Temple and Schur bounds for Fe₄ as a square with coupled diagonals

All 4 sites are Fe³⁺ (s = 5/2). H = Σ J Sᵢ·Sⱼ over 6 bonds (model values, cm⁻¹):
J = 50 on 1–3
J = 45 on 2–4
J = 22 on 2–3
J = 20 on 1–4, 3–4
J = 15 on 1–2
Bound E(S), the lowest energy of total spin S, and find the ground state's spin.

Bounds are rounded outwards (lower ones down, upper ones up), and the squared elements w and the terms of Schur's sum are rounded up. Errors and differences come from the printed numbers.

With S(…) summing spins, H is H₀ = 50 S₁·S₃ + 45 S₂·S₄ + 20 S(1,3)·S(2,4) plus V = −5 S₁·S₂ + 2 S₂·S₃. If S(1,3) and S(2,4) have spins a and b, H₀ has Kambe's levels ε = 15 a(a+1) + 12.5 b(b+1) + 10 S(S+1) − 831.25. Piece by piece,
  −5 S₁·S₂ ≥ −5×(5/2)×(5/2) = −31.25
  2 S₂·S₃ ≥ −2×(5/2)×(5/2 + 1) = −17.5
So V ≥ −31.25 − 17.5 = −48.75.

By Weyl, a sector's nth level is at least its nth ε − 48.75; ρ is this bound for n = 2. Its first Kambe state has ⟨H⟩ = η ≥ E, where each bond of V adds J × projection factors × the dot product of the groups it joins. V's squared elements w to other states follow from 6j symbols, and only nonzero ones are listed. Temple gives E ≥ η − Σw/(ρ − η) if η < ρ. The Schur complement gives E ≥ L if L < ρ and Σ w/(ε − 48.75 − L) ≤ η − L.

S = 0, 6 multiplets: (a, b) = (0, 0) at ε = −831.25, (1, 1) at −776.25, (2, 2) at −666.25, (3, 3) at −501.25, …
  η = −831.25 + 0 + 0 = −831.25, and ρ = −825.
  To (1, 1) at −776.25: w = (−5 − 2)²×1225/48 < 1251
  Temple: E ≥ −831.25 − 1251/6.25 ≥ −1031.5, worse than Weyl's −880.
  Schur: L = −863.7 works, as 1251/38.7 ≤ 32.33 ≤ 32.45.

S = 1, 15 multiplets: (a, b) = (0, 1) at ε = −786.25, (1, 0) at −781.25, (1, 1) at −756.25, (1, 2) at −706.25, …
  η = −786.25 + 0 + 0 = −786.25, and ρ = −830.
  To (1, 0) at −781.25: w = (−5 − 2)²×1225/144 < 416.9
  To (1, 1) at −756.25: w = (−5 − 2)²×35/24 < 71.46
  To (1, 2) at −706.25: w = (−5 − 2)²×140/9 < 762.3
  Temple fails, as η ≥ ρ.
  Schur: L = −839.9 works, as 416.9/9.9 + 71.46/34.9 + 762.3/84.9 ≤ 42.12 + 2.05 + 8.98 = 53.15 ≤ 53.65. Weyl's −835 is better.

Diagonalization certifies −849.1425 ≤ E(0) ≤ −849.1424. Errors from that upper end, relative to η − E ≈ −831.25 + 849.1424 = 17.8924, with Schur and Ritz keeping the lowest Kambe states exactly:
  Weyl: ≥ −880 (172%)
  Temple: ≥ −1031.5 (1019%)
  1 state: ≥ −863.7 (81%), ≤ −831.25 (100%)
  2 states: ≥ −849.50 (2.0%), ≤ −848.26 (4.9%)
  3 states: ≥ −849.1440 (<0.01%), ≤ −849.1345 (0.044%)
Second-order perturbation theory, −831.25 − 1251/55 ≈ −854.0, is too low by 27% of η − E.

For other spins Weyl gives E(2) ≥ −765 from (1, 1), E(3) ≥ −655 from (1, 2), E(4) ≥ −515 from (2, 2), and no less for the rest. So S = 0 is lowest, by between −835 + 849.1424 = 14.1424 and −786.25 + 849.1425 = 62.8925 cm⁻¹.